An electron in a nanocrystal of cubic symmetry with 14 facets

In nm, the crystal is cut out by x ≤ 5 and x + y + z ≤ 7, with their images under every permutation and sign change of x, y and z. Bound the lowest eigenvalue λ of the continuum −∇² with hard walls, and the confinement energy 38.1λ/m meV for an effective mass of m = 0.04 electron masses.

Bounds are rounded outwards (lower ones down, upper ones up). Gaps, percentages and energies in meV come from the printed bounds.

facet | copies | corners | area | distance from (0, 0, 0) | copies×area/distance
x = 5 | 6 | (5, 0, −2), (5, 2, 0), (5, 0, 2), (5, −2, 0) | 8 | 5 | 48/5
x + y + z = 7 | 8 | (5, 0, 2), (5, 2, 0), (2, 5, 0), (0, 5, 2), (0, 2, 5), (2, 0, 5) | 37√3/2 | 7√3/3 | 444/7

The volume is 80 + 1036/3 = 1276/3, and a ball of that volume has a lower level (Faber–Krahn), so λ ≥ 0.4534. A trial state that is constant on scaled copies of the surface gives λ ≤ π²Σ(area/distance)/(3×volume) ≈ π²×73.029/(3×425.33), at most 0.5649.

The section at height z or −z has the area S = 82 − 12z − 2z² for 0 ≤ z ≤ 2 and 98 − 28z + 2z² for 2 ≤ z ≤ 5. By Faber–Krahn in the plane it costs at least V = (2.4048255…)²π/S, so the lowest level of −f″ + Vf is a lower bound. With each slab's least V, integrate −f″ + Vf = 0.415f downwards from f(5) = 0:

down to z | largest S | V ≥ | −f′/f
4.75 | 10.13 | 1.79 | 4.11
4.5 | 12.50 | 1.45 | 2.18
4.25 | 15.13 | 1.20 | 1.54
4 | 18.00 | 1.00 | 1.22
3.75 | 21.125 | 0.860 | 1.02
3.5 | 24.50 | 0.741 | 0.880
3.25 | 28.13 | 0.645 | 0.769
3 | 32.00 | 0.567 | 0.677
2.75 | 36.13 | 0.502 | 0.598
2.5 | 40.50 | 0.448 | 0.527
2.25 | 45.13 | 0.402 | 0.463
2 | 50.00 | 0.363 | 0.403
1.75 | 54.88 | 0.331 | 0.347
1.5 | 59.50 | 0.305 | 0.294
1.25 | 63.88 | 0.284 | 0.243
1 | 68.00 | 0.267 | 0.194
0.75 | 71.88 | 0.252 | 0.146
0.5 | 75.50 | 0.240 | 0.099
0.25 | 78.88 | 0.230 | 0.051
0 | 82.00 | 0.221 | 0.0023

With no node and f still growing at the middle, λ ≥ 0.415. Among states even under x → −x, y → −y and z → −z, Liu's Crouzeix–Raviart bound (10098 faces) puts the first two levels above 0.466 and 1.3. Given the second, Lehmann–Goerisch turns each Ritz upper bound into a lower one, here with polynomials on 45 tetrahedra:

degree | functions | lower | upper | gap/upper | time
2 | 85 | 0.4834 | 0.4899 | 1.3% | 10 ms
3 | 258 | 0.48567 | 0.48591 | 0.049% | 20 ms
4 | 578 | 0.485754 | 0.485803 | 0.010% | 40 ms
6 | 1839 | 0.4857759 | 0.4857819 | 0.0012% | 0.3 s

With 0.4857759 ≤ λ ≤ 0.4857819, the energy is 462.701 to 462.708 meV, of which Faber–Krahn proves 93% and the slices 85%. The lowest level that is odd under x → −x lies in [0.98161, 0.98181], by the same method, so it is 472.27 to 472.48 meV higher.